Ising model on the garnet lattice, with J₁, J₂, J₃, J₄, J₄′ and h

The infinite garnet lattice has sites (0,2,−3), (−1,0,−2), (3,0,−2), (0,−2,−1), (2,−3,0), (−2,−1,0), (2,1,0), (−2,3,0), (0,2,1), (−3,0,2), (1,0,2), (0,−2,3), repeated with periods (4,4,4), (4,−4,4) and (−4,4,4), with metric R² = x² + y² + z². Each site has a spin σ = ±1, and H = Σ J σᵢσⱼ − Σ h σᵢ, counting each pair once, with couplings labelled by symmetry class.

class | R² | example | pairs per site
1 | 6 | (2,1,0) to (0,2,1) | 2
2 | 14 | (−2,−1,0) to (0,2,1) | 4
3 | 16 | (2,−3,0) to (2,1,0) | 1
4 | 20 | (−2,−1,0) to (2,1,0), ends share no class-1 neighbours | 2
4′ | 20 | (2,1,0) to (−2,3,0), ends share 1 class-1 neighbour | 2

Bound the ground-state energy per site, E₀, for (J₁, J₂, J₃, J₄, J₄′, h) = (6, 6, 5, 5, −3, 71), (4, 1, 1, −1, 1, 21), (6, −2, −4, 4, −1, 17) and (12, −3, 10, 13, 2, 86).

With spatial averages M = ⟨σ⟩ and C = ⟨σᵢσⱼ⟩, the energy per site is E = 2J₁C₁ + 4J₂C₂ + J₃C₃ + 2J₄C₄ + 2J₄′C₄′ − hM. An inequality that holds in every state of a small cluster can be averaged over all the cluster's symmetry images. That makes it a linear constraint on these moments in any configuration, periodic or not. Below, a, b, c, … are the values on a cluster's sites, in order, and brackets give the classes of their pairs. Each step adds a constraint that the last optimum violates, and minimizes E again. The steps were picked from a wider search, with the final certificate known.

For (6, 6, 5, 5, −3, 71), E = −71M + 12C₁ + 24C₂ + 5C₃ + 10C₄ − 6C₄′. Term by term, E ≥ −128 at the moments (M, C₁, C₂, C₃, C₄, C₄′) = (1, −1, −1, −1, −1, 1).
On the pair a (−2,−1,0), b (0,2,1) [in class 2], L₁ = ⟨(1−a)(1−b)⟩ = 1 − 2M + C₂ ≥ 0. It was −2 at the last optimum; now linear programming gives E ≥ −80 at (1, −1, 1, −1, −1, 1).
On (2,1,0), (0,2,1) [in class 1], L₂ = ⟨(1−a)(1−b)⟩ = 1 − 2M + C₁ ≥ 0. It was −2; now E ≥ −57 at (0, −1, −1, −1, −1, 1).
On the triangle a (−2,−1,0), b (0,2,1), c (1,0,2) [bc in class 1; ab, ac in 2], ⟨(a+b+c)²⟩ = 3 + 2C₁ + 4C₂ ≥ 1, as the sum is odd, so L₃ = 1 + C₁ + 2C₂ ≥ 0. It was −2; now E ≥ −170/3 at (1/3, −1/3, −1/3, −1, −1, 1).
On (−2,−1,0), (2,1,0) [in class 4], L₄ = ⟨(1−a)(1−b)⟩ = 1 − 2M + C₄ ≥ 0. It was −2/3; now E ≥ −50 at (1/3, −1/3, −1/3, −1, −1/3, 1).
On (2,−3,0), (2,1,0) [in class 3], L₅ = ⟨(1−a)(1−b)⟩ = 1 − 2M + C₃ ≥ 0. It was −2/3; now E ≥ −140/3 at (1/3, −1/3, −1/3, −1/3, −1/3, 1).
On the rectangle a (−1,0,−2), b (−2,−1,0), c (2,1,0), d (1,0,2) [ab, cd in 1; ac, bd in 2; ad, bc in 4], ⟨(a+b+c+d−1)²⟩ = 5 − 8M + 4C₁ + 4C₂ + 4C₄ ≥ 1, so L₆ = 1 − 2M + C₁ + C₂ + C₄ ≥ 0. It was −2/3; now E ≥ −83/2 at (1/2, 0, 0, 0, 0, 1).
On a (−1,0,−2), b (−2,−1,0), c (2,1,0), d (0,2,1), e (1,0,2) [ab, cd, ce, de in 1; ac, ad, bd, be in 2; ae, bc in 4], ⟨(a+b+c+d+e−2)²⟩ = 9 − 20M + 8C₁ + 8C₂ + 4C₄ ≥ 1, so L₇ = 2 − 5M + 2C₁ + 2C₂ + C₄ ≥ 0. It was −1/2; now E ≥ −116/3 at (1/3, 1/3, −1/3, −1/3, −1/3, 1).
The certificate is E + 116/3 = 12L₁ + (11/3)L₄ + 5L₅ + (2/3)L₆ + (17/3)L₇ + 6(1 − C₄′), in which no term is negative. From above, a search of periodic cells suggests σ = −1 only where x + z ≡ 1, 3 mod 8 (12-site cell). Per cell 8 of 24, 32 of 48, 8 of 12, 16 of 24 and 0 of 24 pairs are antiparallel, which matches the optimum, so E₀ = −116/3.
Relative to the ordering energy (a uniformly random configuration’s energy minus this one’s), 116/3, the gap went 231%, 107%, 47%, 47%, 29%, 21%, 7.3%, 0, and dropping one constraint reopens it to 29% (L₁), 19% (L₄), 15% (L₅), 0.49% (L₆) or 7.3% (L₇). For general couplings the multipliers are 4J₂ − 2J₁ on L₁, (2J₄ + h − 2J₁ − 8J₂ − 2J₃)/3 on L₄, J₃ on L₅, (16J₂ + 4J₃ + 8J₄ − 2J₁ − 2h)/3 on L₆, (4J₁ − 8J₂ − 2J₃ − 4J₄ + h)/3 on L₇ and −2J₄′ on (1 − C₄′). Varying J₄ alone, the proof holds for 19/4 ≤ J₄ ≤ 37/4. Above 37/4 the structure is beaten by σ = −1 only at (3,0,−2), (2,1,0), (−2,3,0), (0,2,1), (1,0,2), (0,−2,3), with periods (4,4,4), (4,−4,4), (−4,4,4) (12-site cell), with moments (0, 1, −1, −1, −1, 1).

For (4, 1, 1, −1, 1, 21), E = −21M + 8C₁ + 4C₂ + C₃ − 2C₄ + 2C₄′. With L₁ to L₇, E ≥ −46/3 at (1/3, −1/3, −1/3, −1/3, 1, −1).
On (2,1,0), (−2,3,0) [in class 4′], L₈ = ⟨(1−a)(1−b)⟩ = 1 − 2M + C₄′ ≥ 0. It was −2/3; now E ≥ −14 at (1/3, −1/3, −1/3, −1/3, 1, −1/3).
On the tetrahedron a (−1,0,−2), b (1,4,−2), c (2,1,0), d (−2,3,0) [ac, ad, bc, bd in 2; ab, cd in 4′], ⟨(a+b+c+d−1)²⟩ = 5 − 8M + 8C₂ + 4C₄′ ≥ 1, so L₉ = 1 − 2M + 2C₂ + C₄′ ≥ 0. It was −2/3; now E ≥ −13 at (0, −1, 0, −1, 1, −1).
On (−2,−1,0), (2,1,0), (1,0,2) [bc in 1; ac in 2; ab in 4], (b+c−a)² ≥ 1 gives L₁₀ = 1 + C₁ − C₂ − C₄ ≥ 0. It was −1; now E ≥ −38/3 at (1/3, −1/3, −1/3, −1/3, 1, 1/3).
On (−2,−1,0), (2,1,0), (−2,3,0) [ac in 3; ab in 4; bc in 4′], (a−b+c)² ≥ 1 gives L₁₁ = 1 + C₃ − C₄ − C₄′ ≥ 0. It was −2/3; now E ≥ −25/2 at (1/2, 0, 0, 0, 1, 0).
On a (3,0,−2), b (0,−2,−1), c (2,−3,0), d (2,1,0), e (4,−2,1), f (1,0,2) [ad, bc, ce, df in 1; ab, ac, ae, bd, bf, cf, de, ef in 2; cd in 3; af, be in 4′], ⟨(a+b+c+d+e+f−3)²⟩ = 15 − 36M + 8C₁ + 16C₂ + 2C₃ + 4C₄′ ≥ 1, so L₁₂ = 7 − 18M + 4C₁ + 8C₂ + C₃ + 2C₄′ ≥ 0. It was −2; now E ≥ −11 at (2/3, 1/3, 1/3, 1/3, 1, 1/3).
The certificate is E + 11 = 3L₂ + (1/4)L₅ + (1/2)L₈ + 2L₁₀ + (3/4)L₁₂. Take σ = −1 only at (−1,0,−2), (1,0,2), with periods (4,4,4), (4,−4,4), (−4,4,4) (12-site cell). Per cell 8 of 24, 16 of 48, 4 of 12, 0 of 24 and 8 of 24 pairs are antiparallel, which matches the optimum, so E₀ = −11.
Relative to the ordering energy, 11, the gap went 39%, 27%, 18%, 15%, 14%, 0, and dropping one constraint reopens it to 12% (L₂), 1.4% (L₅), 9.1% (L₈), 18% (L₁₀) or 14% (L₁₂). For general couplings the multipliers are h − 2J₁ − 4J₂ − 2J₃ − 4J₄′ on L₂, (10J₃ + h − 4J₁ − 8J₂ − 4J₄′)/12 on L₅, (8J₄′ + h − 4J₁ − 8J₂ − 2J₃)/6 on L₈, (8J₁ + 4J₂ + 4J₃ + 8J₄′ − 2h)/3 on L₁₀, (4J₁ + 8J₂ + 2J₃ + 4J₄′ − h)/12 on L₁₂ and (2h − 8J₁ − 4J₂ − 4J₃ − 6J₄ − 8J₄′)/3 on (1 − C₄). Varying h alone, the proof holds for 21 ≤ h ≤ 24.

For (6, −2, −4, 4, −1, 17), E = −17M + 12C₁ − 8C₂ − 4C₃ + 8C₄ − 2C₄′. With L₁ to L₁₂, E ≥ −34 at (0, −1, 1, 1, −1, 1).
On the sites of L₃, (b+c−a)² ≥ 1 gives L₁₃ = 1 + C₁ − 2C₂ ≥ 0. It was −2; now E ≥ −21 at (1/3, −1/3, 1/3, 1, −1/3, 1).
On the sites of L₁₁, (a+b−c)² ≥ 1 gives L₁₄ = 1 − C₃ + C₄ − C₄′ ≥ 0. It was −4/3; now E ≥ −55/3 at (1/3, −1/3, 1/3, 1, −1/3, −1/3).
On (2,−3,0), (2,1,0), (1,0,2) [bc in 1; ac in 2; ab in 3], (b+c−a)² ≥ 1 gives L₁₅ = 1 + C₁ − C₂ − C₃ ≥ 0. It was −2/3; now E ≥ −17 at (1/3, −1/3, 1/3, 1/3, −1/3, 1/3).
On a (3,0,−2), b (0,−2,−1), c (2,−3,0), d (2,1,0), e (1,0,2) [ad, bc, de in 1; ab, ac, bd, be, ce in 2; cd in 3; ae in 4′], ⟨(a−b−c+d+e)²⟩ = 5 + 6C₁ − 10C₂ − 2C₃ + 2C₄′ ≥ 1, so L₁₆ = 2 + 3C₁ − 5C₂ − C₃ + C₄′ ≥ 0. It was −2/3; now E ≥ −49/3 at (1/3, −1/3, 1/3, 0, −1/3, 2/3).
On a (−2,−1,0), b (2,1,0), c (−2,3,0), d (0,2,1), e (−3,0,2), f (1,0,2), g (−1,4,2), add these lines, whose means follow the arrows:
  −(a + b + e + g) → −4M
  2ae + bf + cd + cg + df → 6C₁
  −(ad + af + ce + de) → −4C₂
  −2(ac + ef) → −4C₃
  ab + eg → 2C₄
  −(bc + fg) → −2C₄′
Over 2⁷ states the least sum is −6, so L₁₇ = 3 − 2M + 3C₁ − 2C₂ − 2C₃ + C₄ − C₄′ ≥ 0. It was −1/3; now E ≥ −47/3 at (1/3, −1/3, 1/3, −1/9, −1/3, 5/9).
The certificate is E + 47/3 = (1/2)L₂ + (11/3)L₄ + (7/3)L₆ + (19/6)L₁₃ + 2L₁₇. Take σ = −1 only where 3x + y ≡ 1, 3 mod 8 (12-site cell). Per cell 16 of 24, 16 of 48, 8 of 12, 16 of 24 and 0 of 24 pairs are antiparallel, and the moments are (1/3, −1/3, 1/3, −1/3, −1/3, 1), so E₀ = −47/3.
Relative to the ordering energy, 47/3, the gap went 117%, 34%, 17%, 8.5%, 4.3%, 0, and dropping one constraint reopens it to 12% (L₄), 5.3% (L₆), 6.8% (L₁₃) or 4.3% (L₁₇). Dropping just L₂ costs nothing.

For (12, −3, 10, 13, 2, 86), E = −86M + 24C₁ − 12C₂ + 10C₃ + 26C₄ + 4C₄′. With L₁ to L₁₇, E ≥ −154/3 at (1/3, −1/3, 1/3, −1/3, −1/3, 1/3).
On a (−1,0,−2), b (−2,−1,0), c (2,1,0), d (−2,3,0), e (0,2,1), f (−3,0,2), g (1,0,2), add:
  −(a + d + e + f) − 2(b + c + g) → −10M
  2de + ab + bf + ce + cg → 6C₁
  bg − (ad + ae + df + ef) → −3C₂
  fg → C₃
  ag + bc → 2C₄
  af + cd → 2C₄′
Over 2⁷ states the least sum is −6, so L₁₈ = 6 − 10M + 6C₁ − 3C₂ + C₃ + 2C₄ + 2C₄′ ≥ 0. It was −2/3; now E ≥ −50 at (1/3, −1/3, 1/3, −1/3, −1/3, 2/3).
The certificate is E + 50 = 3L₂ + 18L₄ + 8L₅ + 4L₆ + 5L₁₃ + 2L₁₈. Take σ = −1 only at (1,4,−2), (4,2,−1), (−2,−1,0), (0,2,1), (3,4,2), (0,−2,3), (−2,1,4), (4,−2,5), with periods (8,0,0), (0,8,0), (0,0,8) (24-site cell). Per cell 32 of 48, 32 of 96, 16 of 24, 32 of 48 and 8 of 48 pairs are antiparallel, which matches the optimum, so E₀ = −50.
Relative to the ordering energy, 50, the gap went 2.7%, 0, and dropping one constraint reopens it to 30% (L₄), 6.0% (L₅), 2.0% (L₆), 2.3% (L₁₃) or 2.7% (L₁₈). Dropping just L₂ costs nothing. As C₄′ = 2/3 − L₂ − (1/6)L₄ − (1/2)L₅ − (5/6)L₆ − (7/6)L₁₃ + (1/2)L₁₈, any configuration within ε of E₀ has 2/3 − (1/3)ε ≤ C₄′ ≤ 2/3 + (1/4)ε.

The searches whose results were kept took 0.9 s.